Vibrational levels v = 0 to 5 of ⁷⁸Se³⁷Cl

The ²Π state of ⁷⁸Se³⁷Cl, not rotating and with electron spin ignored, is modelled in cm⁻¹ on the whole line by

H = −1.721 d²/dx² + V, V = 27330y² + 700y³ + 900y⁴ − 500y⁵ + 600y⁶, y = 1 − e⁻ˣ < 1.

Here x = 1.6(r − 2.143) for a bond length r in Å, and the reduced mass 25.071 u gives the kinetic coefficient K = 1.721. V was fitted to CCSD(T)/def2-TZVPP energies from 1.94 to 2.45 Å (rms error 0.3 cm⁻¹ about its unrounded minimum) and made to keep a single well outside that range; the rounded numbers define H.

Enclose the eigenvalues E₀ < … < E₅. Could a single Morse curve have these 6 levels? All claims are about this model, not about experiment.

Bounds, including derived ones and any figure marked "at least", are rounded outwards (lower ones down, upper ones up). Unless stated otherwise, widths and differences come from the printed numbers.

A lower bound on E₅ from a trial function needs one on E₆ first. The Morse curve M = 27400(y + 0.0009)² − 7 lies under V, since V − M ≈ 6.978 − 49.32y − 70y² + 700y³ + 900y⁴ − 500y⁵ + 600y⁶ is never negative for y ≤ 1 (Sturm's theorem). Its levels, 434.6968(v + ½) − 1.721(v + ½)² − 7, are lower bounds by the min–max principle: E₀ ≥ 209.9, E₁ ≥ 641.1, E₂ ≥ 1068.9, E₃ ≥ 1493.3, E₄ ≥ 1914.2, E₅ ≥ 2331.7 and E₆ ≥ 2745.8.

As trial functions take φ_v = exp(−(125.78 − v)x − 126.2e⁻ˣ) L_v^(251.56 − 2v)(252.4e⁻ˣ), with L a Laguerre polynomial. They are the eigenfunctions of a Morse curve close to 27409(y + 0.000634)², and their mean energies ε and variances σ² are rational. Kato's inequalities, ε − σ²/(β − ε) ≤ E_v ≤ ε + σ²/(ε − α) for E_(v−1) ≤ α < ε < β ≤ E_(v+1), pass each level's best bound so far to its neighbour. Going down, the first step is 2338.06344 − 13.451/(2745.8 − 2338.06344) for E₅. Going up from E₀ ≤ 216.5054, the first step is 647.10633 + 6.4998/430.60093 for E₁.

v | ε | σ² | lower | upper
0 | 216.50535 | 3.092 | 216.4981 | 216.5054
1 | 647.10633 | 6.4998 | 647.0911 | 647.1215
2 | 1074.56433 | 6.0665 | 1074.5500 | 1074.5786
3 | 1498.87765 | 4.9662 | 1498.8658 | 1498.8894
4 | 1920.04460 | 6.3682 | 1920.0293 | 1920.0598
5 | 2338.06344 | 13.451 | 2338.0304 | 2338.0957

Lehmann's method uses all functions at once: if (H − λ)(H − 2745.8) is negative on a j-dimensional space, at least j levels lie between λ and 2745.8, and as at most 6 lie below that, E_(6−j) > λ. Take exp(−(120.78 + k)x − 126.2e⁻ˣ) for k = 0, …, N − 1, which span φ₀ to φ₅ at N = 6. With Ritz values from above, the widths, in parts per million of the fundamental (430.6 cm⁻¹), are as follows. The first row is the table above, and the others are taken before rounding. Only the first row's time includes optimizing the exponents.

functions | E₀ | E₁ | E₂ | E₃ | E₄ | E₅ | time
one each | 17 | 71 | 66 | 55 | 71 | 150 | 600 ms
N = 6 | <0.001 | <0.001 | 0.15 | 5.5 | 14 | 65 | 8 ms
N = 10 | <0.001 | <0.001 | <0.001 | <0.001 | <0.001 | 0.15 | 10 ms
N = 14 | <0.001 | <0.001 | <0.001 | <0.001 | <0.001 | <0.001 | 10 ms

For v = 2 and 3, ε is provably below E_v (by up to 0.0019), so the mean alone would have been a false upper bound. The best of these enclosures for ⁷⁸Se³⁷Cl, rounded outwards, are:

v | E_v | E_v − 2E_(v−1) + E_(v−2)
0 | [216.49850, 216.49851] | –
1 | [647.10566, 647.10567] | –
2 | [1074.56624, 1074.56625] | [−3.14660, −3.14656]
3 | [1498.87845, 1498.87846] | [−3.14839, −3.14835]
4 | [1920.04050, 1920.04051] | [−3.15018, −3.15014]
5 | [2338.05053, 2338.05054] | [−3.15204, −3.15200]

A Morse spectrum has equal second differences, so these levels are not one. Extrapolating it from the lowest three gives 10E₂ − 15E₁ + 6E₀ for v = 5. That lies in [2338.06835, 2338.06866], and is too high by at least 0.017 cm⁻¹.

Gaps and ratios use the printed bounds unless stated. Intermediate decimals and uncertified values are each rounded from full precision.